Borromean windows of AAAAB and its parts, in Morse wells

Particles move in the three-dimensional continuum at zero total momentum, with H = Σkᵢpᵢ² + gΣxᵢⱼ v(rᵢⱼ), p = −i∇ and v(r) = 3 exp(−2r) − exp(−r). Here k = ħ²/2m is 1 for A and 1/2 for B, and x is 1.3 for AA and 1 for AB. Like particles are bosons. For AAA, AAB, AAAA, AAAB and AAAAB, numbered as written, bound the critical g above which H has negative spectrum. Which can be bound while none of their parts is?

Bounds are rounded outwards (lower ones down, upper ones up), which can only narrow a proved window. The table's ratios come from the printed bounds, and are also rounded outwards.

Counting nodes at zero energy shows that p² + gv first binds at g₀ ∈ [3.1332, 3.1333]. So a pair binds at g₀(kᵢ + kⱼ)/x, which is in [4.820, 4.821] for AA and [4.699, 4.700] for AB.
If the kinetic energy T is at least Σaᵢⱼpᵢⱼ², with each pᵢⱼ conjugate to rᵢⱼ, then H ≥ 0 for g ≤ g₀ min(a/x). The naive shares (kᵢ + kⱼ)/(number of bodies − 1) drop each pair's overall motion, and Hall and Post's (kᵢ + kⱼ)(mᵢ + mⱼ)/Σm do not. Better still, take a simplex with squared edges Dᵢⱼ, put (Dⱼₗ − Dᵢₗ)/2Dᵢⱼ of each spectator's pₗ into pᵢⱼ, match T whenever pᵢ = −pⱼ and the rest vanish, and tune D until a is nearly proportional to x. Shares and their equations are exact rationals, used unrounded, and decimals of a/x are rounded down. In the other direction, a trial state has negative energy above g = ⟨T⟩/⟨−Σxv⟩.

AAA. For AA, the naive a/x = 10/13 gives 2.410, and Hall and Post's 40/39 gives 3.213.

AAB. For AA and AB, the naive a/x = (10/13, 3/4) gives 2.349, and Hall and Post's (10/13, 9/8) gives 2.410. Edges D₁₂ = 20 and D₁₃ = 17 give p₁₂ = (p₁ − p₂)/2 and p₁₃ = (p₁ − p₃)/2 − (3/34)p₂. Matching needs
a₁₂ + (200/289) a₁₃ = 2
(1/4) a₁₂ + (338/289) a₁₃ = 3/2
so T = (47/36) p₁₂² + (289/288) (p₁₃² + p₂₃²). Now a/x ≥ (1.004, 1.003), and nothing binds up to 3.142.

AAAA. For AA, the naive a/x = 20/39 gives 1.606, and Hall and Post's 10/13 gives 2.410.

AAAB. For AA and AB, the naive a/x = (20/39, 1/2) gives 1.566, and Hall and Post's (8/13, 9/10) gives 1.928. Edges D₁₂ = 13 and D₁₄ = 11 give p₁₂ = (p₁ − p₂)/2 and p₁₄ = (p₁ − p₄)/2 − (1/11)(p₂ + p₃). Matching needs
(3/2) a₁₂ + (169/242) a₁₄ = 2
(1/2) a₁₂ + (323/242) a₁₄ = 3/2
so T = (157/160) (p₁₂² + p₁₃² + p₂₃²) + (121/160) (p₁₄² + p₂₄² + p₃₄²). Now a/x ≥ (0.7548, 0.7562), and nothing binds up to 2.364.

AAAAB. For AA and AB, the naive a/x = (5/13, 3/8) gives 1.174, and Hall and Post's (20/39, 3/4) gives 1.606. Edges D₁₂ = 26 and D₁₅ = 22 give p₁₂ = (p₁ − p₂)/2 and p₁₅ = (p₁ − p₅)/2 − (1/11)(p₂ + p₃ + p₄). Matching needs
2 a₁₂ + 0.6983 a₁₅ ≈ 2
(3/4) a₁₂ + 1.5021 a₁₅ ≈ 1.5
so T ≈ 0.7888 (p₁₂² + p₁₃² + p₁₄² + p₂₃² + p₂₄² + p₃₄²) + 0.6047 (p₁₅² + p₂₅² + p₃₅² + p₄₅²). Now a/x ≥ (0.6067, 0.6047), and nothing binds up to 1.894.

Sums of correlated Gaussians (their number and time in brackets) give upper bounds. The last column is the critical g relative to the g at which one of the cluster's pairs first binds, so it is at most 1.
cluster | critical g ≥ | ≤, small basis | ≤, large basis | ratio
AAA | 3.213 | 3.872 (8, 0.3 s) | 3.848 (32, 4.8 s) | [0.666, 0.799]
AAB | 3.142 | 3.818 (8, 0.2 s) | 3.769 (32, 1.5 s) | [0.668, 0.803]
AAAA | 2.410 | 3.091 (6, 1.4 s) | 3.072 (28, 28 s) | [0.499, 0.638]
AAAB | 2.364 | 3.087 (6, 0.3 s) | 3.021 (28, 6.7 s) | [0.502, 0.643]
AAAAB | 1.894 | 2.519 (6, 2.1 s) | 2.501 (28, 59 s) | [0.402, 0.533]
AAA is bound with no bound part for 3.848 < g ≤ 4.820. AAB is bound with no bound part for 3.769 < g ≤ 4.699. AAAA is bound with no bound part for 3.072 < g ≤ 3.213. AAAB is bound with no bound part for 3.021 < g ≤ 3.142. AAAAB has negative spectrum before any pair does, but AAAB is only excluded up to 2.364, so which of them binds first is undecided.